Forces and potentials from energy bounds for ¹A₁′, ³E′ and ³A₂″ in He₃H₂⁶⁺ (trigonal bipyramid, R = 0.8 bohr)

Two electrons move in the continuum around fixed nuclei: H(1) and H(2) are the poles of a trigonal bipyramid with every edge R, and He(1), He(2) and He(3) go round its equator, where R = 0.8. In atomic units Ĥ = h₁ + h₂ + 1/r₁₂, with h = −∇²/2 − 1/r_H(1) − 1/r_H(2) − 2/r_He(1) − 2/r_He(2) − 2/r_He(3). Energies omit the nuclear repulsion, 6·2/0.8 + 3·4/0.8 + 1/1.3064 ≈ 30.765. The point group is D3h, with H(1) at (0, 0, 0.65) and He(1) at (0.46, 0, 0) and the others placed by symmetry. In each of the sectors ¹A₁′ (totally symmetric), ³E′ (transforming like x) and ³A₂″ (transforming like z), the levels are E₀ ≤ E₁ ≤ …, with each multiplet counted once. What does an enclosure of E₀ prove about the exact state?

Bounds are rounded outwards (lower ones and ρ down, upper ones up), and the factor 2λ + 2c − s is rounded up. Relative widths come from the printed numbers.

Certified lower bounds on the levels of h include −10.625 (1a₁′), −6.711 (1e′), −6.267 (1a₂″), −4.435 (2a₁′), −3.697 (3a₁′), −3.523 (2e′), −3.089 (3e′), −2.974 (2a₂″) and −2.025 (3a₂″). Their sums bound the levels of Ĥ, as the repulsion is positive. Bazley's projection, 1/r₁₂ ≥ (Q r₁₂ Q)⁻¹ with Q spanned by the pairs of 35 orbitals, restores part of it:

sector | some low configurations without repulsion | Bazley's E₀ ≥ | Bazley's E₁ ≥
¹A₁′ | (1a₁′)² −21.250, 1a₁′ 2a₁′ −15.060, 1a₁′ 3a₁′ −14.322 | −19.781 | −14.206
³E′ | 1a₁′ 1e′ −17.336, 1a₁′ 2e′ −14.148, 1a₁′ 3e′ −13.714 | −16.339 | −13.408
³A₂″ | 1a₁′ 1a₂″ −16.892, 1a₁′ 2a₂″ −13.599, 1a₁′ 3a₂″ −12.650 | −15.936 | −13.056

A normalized ψ of K correlated Gaussians has λ = ⟨Ĥ⟩ and r = (Ĥ − λ)ψ. Even with half its kinetic energy, h is certified to stay above −13.1. So with T the electrons' kinetic energy and any s > 0, Ĥ + c ≥ (T + s)/2 for c = 26.2 + s/2. Given ρ ≤ E₁ and μ ≥ ⟨r|(Ĥ + c)⁻¹|r⟩, the weighted Temple inequality bounds λ − E₀ by ε = μ(ρ + c)/(ρ − λ). Where Bazley's bound on E₀ is closer, ε is the distance to that. The part χ of ψ orthogonal to the exact state lies above ρ and has ⟨χ|Ĥ − E₀|χ⟩ ≤ ε, so ‖χ‖² ≤ b = ε/(ρ − λ) and ⟨χ|T|χ⟩ ≤ τ = 2ε + (2λ + 2c − s)b. By hydrogen's inequality ⟨χ|1/r|χ⟩ ≤ ‖χ‖‖∇χ‖, its 1/r₁₂ is at most √(bτ), and its Σ1/r over both electrons twice that. For an operator A ≥ 0, √⟨A⟩ obeys the triangle inequality, so the exact mean lies between the two values (√⟨ψ|A|ψ⟩ ± √⟨χ|A|χ⟩)², once the larger is divided by 1 − b. Each step is rounded outwards, with μ covering the rounding of λ, and each ± has one more unit in its last digit for the rounding of the root before it. Each Σ1/r is averaged over equivalent centres.

¹A₁′ has ρ = −14.206, s = 5 and c = 28.7. Some smaller bases give:

K | λ | μ | ε | b | τ | √(T in ψ) ± √τ | exact T
16 | −19.67066 | 0.00308 | 0.00817 | 0.00150 | 0.0360 | 2.530 ± 0.191 | [5.4, 7.5]
32 | −19.671675 | 0.000340 | 0.000902 | 0.000166 | 0.00398 | 2.5307 ± 0.0632 | [6.08, 6.73]
64 | −19.6717866 | 3.39×10⁻⁵ | 0.0000899 | 1.65×10⁻⁵ | 0.000396 | 2.5307 ± 0.0200 | [6.30, 6.51]

At K = 128 (79 s), λ = −19.6717972 and μ = 4.13×10⁻⁶. Rounding up, ε = 0.0000110, b = 0.0000110/5.4657972 = 2.02×10⁻⁶, τ = 2·0.0000110 + 13.06·2.02×10⁻⁶ = 4.84×10⁻⁵ and √(bτ) = 9.89×10⁻⁶.

A | mean in ψ | its root ± √(bound in χ) | exact mean | relative width
T | 6.404648 | 2.53074 ± 0.00697 | [6.369, 6.440] | 1.1%
1/r₁₂ | 1.500178 | 1.22482 ± 0.00316 | [1.492, 1.508] | 1.1%
Σ1/r_H(1) | 2.805638 | 1.67500 ± 0.00446 | [2.790, 2.821] | 1.1%
Σ1/r_He(1) | 3.660891 | 1.91335 ± 0.00446 | [3.643, 3.679] | 0.98%

³E′ has ρ = −13.408, s = 5 and c = 28.7. Some smaller bases give:

K | λ | μ | ε | b | τ | √(T in ψ) ± √τ | exact T
16 | −16.2967 | 0.00752 | 0.0399 | 0.0139 | 0.356 | 2.808 ± 0.598 | [4.8, 11.8]
32 | −16.29946 | 0.00119 | 0.00630 | 0.00218 | 0.0558 | 2.808 ± 0.238 | [6.6, 9.3]
64 | −16.299843 | 0.000169 | 0.000894 | 0.000310 | 0.00793 | 2.8084 ± 0.0892 | [7.3, 8.4]

At K = 128 (75 s), λ = −16.299897 and μ = 2.62×10⁻⁵. Rounding up, ε = 0.000139, b = 0.000139/2.891897 = 4.81×10⁻⁵, τ = 2·0.000139 + 19.81·4.81×10⁻⁵ = 0.00124 and √(bτ) = 0.000245.

A | mean in ψ | its root ± √(bound in χ) | exact mean | relative width
T | 7.88719 | 2.8084 ± 0.0354 | [7.68, 8.09] | 5.2%
1/r₁₂ | 1.01106 | 1.0055 ± 0.0158 | [0.979, 1.044] | 6.4%
Σ1/r_H(1) | 2.47816 | 1.5742 ± 0.0223 | [2.40, 2.55] | 6.1%
Σ1/r_He(1) | 3.37364 | 1.8367 ± 0.0223 | [3.29, 3.46] | 5.0%

³A₂″ has ρ = −13.056, s = 5 and c = 28.7. Some smaller bases give:

K | λ | μ | ε | b | τ | √(T in ψ) ± √τ | exact T
16 | −15.8955 | 0.00345 | 0.0191 | 0.00673 | 0.177 | 2.611 ± 0.422 | [4.7, 9.3]
32 | −15.89677 | 0.000415 | 0.00229 | 0.000807 | 0.0213 | 2.611 ± 0.147 | [6.0, 7.7]
64 | −15.896920 | 4.30×10⁻⁵ | 0.000237 | 8.35×10⁻⁵ | 0.00220 | 2.6114 ± 0.0471 | [6.57, 7.07]

At K = 128 (80 s), λ = −15.8969330 and μ = 5.52×10⁻⁶. Rounding up, ε = 0.0000304, b = 0.0000304/2.8409330 = 1.08×10⁻⁵, τ = 2·0.0000304 + 20.61·1.08×10⁻⁵ = 0.000284 and √(bτ) = 5.54×10⁻⁵.

A | mean in ψ | its root ± √(bound in χ) | exact mean | relative width
T | 6.81946 | 2.6114 ± 0.0170 | [6.73, 6.91] | 2.6%
1/r₁₂ | 0.968986 | 0.98437 ± 0.00746 | [0.954, 0.984] | 3.1%
Σ1/r_H(1) | 2.90086 | 1.7032 ± 0.0107 | [2.864, 2.938] | 2.6%
Σ1/r_He(1) | 2.98061 | 1.7264 ± 0.0107 | [2.943, 3.018] | 2.5%

The total energy E is E₀ ∈ [λ − ε, λ] plus the centres' own [30.7654, 30.7655]. The virial theorem gives the force on a uniform stretch, −R dE/dR = E + ⟨T⟩:

state | E | E + ⟨T⟩ | dE/dR | the frame tends to
¹A₁′ | [11.0935, 11.0938] | [17.4625, 17.5338] | [−21.918, −21.828] | expand
³E′ | [14.4653, 14.4657] | [22.1453, 22.5557] | [−28.20, −27.68] | expand
³A₂″ | [14.8684, 14.8686] | [21.5984, 21.7786] | [−27.23, −26.99] | expand

The exact means are ordered (with overlapping ones in braces) as follows.
T: ¹A₁′ < ³A₂″ < ³E′
1/r₁₂: {³A₂″, ³E′} < ¹A₁′
Σ1/r_H(1): ³E′ < ¹A₁′ < ³A₂″
Σ1/r_He(1): ³A₂″ < ³E′ < ¹A₁′